Bounds on the magnetization of the Kondo lattice model on the chain at n = 3/4

Spin-½ electrons move on an infinite one-dimensional lattice. Each site i also has a localized spin ½, labelled i′. The bonds are j–(j+1). Each site has two bonds.

  H = −Σ_bonds t T_ij + Σ_sites J_K S_i·S_i′,

with T_ij = Σ_σ (c†_iσ c_jσ + h.c.), n_i = n_i↑ + n_i↓ and S_i the spin at i. Here t = 1 and J_K = −2. There are n = 3/4 electrons per site. Let m be twice the total Sᶻ per site, and e(m) the lowest energy per site at that m. How large can m be in a ground state, with and without a field term −b m?

Bounds are rounded outwards (lower ones down, upper ones up), and the lines' intercepts down; a tiny safety margin can shift even round values. Percentages come from the printed numbers, and the percentage of saturation is rounded up.

Lower bounds come from Anderson's argument. In a symmetry-averaged state equivalent terms have equal means, so one cell of H − μ Σ n_i − 2bSᶻ has the same mean as any cluster operator h with the same total coefficient for each type of term. That mean is at least the lowest level of h over all particle numbers. The coefficients are optimized on the sites 0 1 2, and then on 0 1 2 3 4, there with T_ij and S_i·S_j allowed on further pairs, in 5 s a point. Upper bounds are from matrix-product states of bond dimension up to 56. The gap between the two is given relative to the energy 0.929 that the lowest trial state gains over uncorrelated sites, filled at random so as to minimize just the on-site terms. These have energy −0.375.

At m = 1/4, with sites numbered from 1 as listed, the coefficients on three sites, at μ = −0.61 and b = 0, round to
  h = −(T_12 + T_23)/2 − 0.64(S_1·S_1′ + S_3·S_3′)/2 − 1.36 S_2·S_2′ + 0.14(n_1 + n_3)/2 + 0.47 n_2.
With 0, 1, 2, … electrons the lowest levels are about 0.00, −0.65, −1.035, −1.034, −0.89, −0.04, 1.22. The proved minimum gives e ≥ −1.0353 − 0.61 × 0.75 ≥ −1.493.

At m = 3/2, the coefficients on three sites, at μ = −0.82 and b = 0.78, round to
  h = −(T_12 + T_23)/2 − 0.66(S_1·S_1′ + S_3·S_3′)/2 − 1.34 S_2·S_2′ + 0.49(n_1 + n_3)/2 + 0.33 n_2 − 0.74(Sᶻ_1 + Sᶻ_3)/2 − 0.82 Sᶻ_2 − 0.54(Sᶻ_1′ + Sᶻ_3′)/2 − 1.02 Sᶻ_2′.
The levels are about −0.78, −1.733, −1.755, −1.754, −1.26, −0.69, 0.86. The proved minimum gives e ≥ −1.7551 − 0.82 × 0.75 + 0.78 × 1.5 ≥ −1.201. A separate certificate, not shown, has less rounded coefficients, and its own minimum over all particle numbers gives −1.200.

The table's other lower bounds, including all those on 5 sites, come from separate certificates that are not shown. Unless stated otherwise, what follows uses the better lower bound in each row. Full polarization is m = 7/4. Each certificate holds at every m, as a line of slope b below e(m).
m | lower bound, 3 sites | lower bound, 5 sites | upper bound | gap | the better bound's line
0 | −1.493 | −1.370 | −1.304 | 7.1% | −1.37
1/4 | −1.493 | −1.370 | −1.303 | 7.2% | −1.371 + 0.001m
3/4 | −1.483 | −1.360 | −1.294 | 7.1% | −1.39 + 0.039m
1 | −1.474 | −1.349 | −1.287 | 6.7% | −1.405 + 0.056m
5/4 | −1.375 | −1.304 | −1.252 | 5.6% | −1.724 + 0.336m
3/2 | −1.200 | −1.137 | −1.095 | 4.5% | −2.759 + 1.081m
7/4 | −0.876 | −0.847 | −0.825 | 2.4% | –
At full polarization any large enough b will do, so no line is listed.

Without a field, no line may lie above a trial energy at the ground state's m. Here the state with m = 0 reaches −1.304, so m ≤ (−1.304 + 1.724)/0.336 ≤ 1.25. That is 72% of saturation at most. By convexity and spin reversal e(0) is the minimum, so full polarization costs at least −0.847 + 1.304 = 0.457 and at most −0.825 + 1.370 = 0.545 per site. To beat the state with m = 3/2, saturation needs b ≥ (−0.847 + 1.095)/0.25 ≥ 0.992.

In a field, m minimizes e − bm. A line a + sm and a trial value Φ of e − bm then require a + (s − b)m ≤ Φ.
  At b = 0.2 the state with m = 5/4 reaches −1.502, so m ≥ (−1.502 + 1.390)/(0.039 − 0.2) ≥ 0.69 and m ≤ (−1.502 + 2.759)/(1.081 − 0.2) ≤ 1.43.
  At b = 0.4 the state with m = 5/4 reaches −1.752, so m ≥ (−1.752 + 1.405)/(0.056 − 0.4) ≥ 1.00 and m ≤ (−1.752 + 2.759)/(1.081 − 0.4) ≤ 1.48.
  At b = 0.6 the state with m = 5/4 reaches −2.002, so m ≥ (−2.002 + 1.405)/(0.056 − 0.6) ≥ 1.09 and m ≤ (−2.002 + 2.759)/(1.081 − 0.6) ≤ 1.58.
  At b = 0.9 the state with m = 3/2 reaches −2.445, so m ≥ (−2.445 + 1.724)/(0.336 − 0.9) ≥ 1.27 and m ≤ (−2.445 + 2.759)/(1.081 − 0.9) ≤ 1.74.

Convexity also brackets the field that holds a given m between chords (lower limits under 0.01 are left out):
  m = 1/4: b ≤ (−1.287 + 1.370)/0.75 ≤ 0.12
  m = 3/4: b ≤ (−1.252 + 1.360)/0.5 ≤ 0.22
  m = 1: b ≤ (−1.252 + 1.349)/0.25 ≤ 0.39
  m = 5/4: b ≤ (−1.095 + 1.304)/0.25 ≤ 0.84
  m = 3/2: b ≥ (−1.137 + 1.252)/0.25 ≥ 0.46 and b ≤ (−0.825 + 1.137)/0.25 ≤ 1.25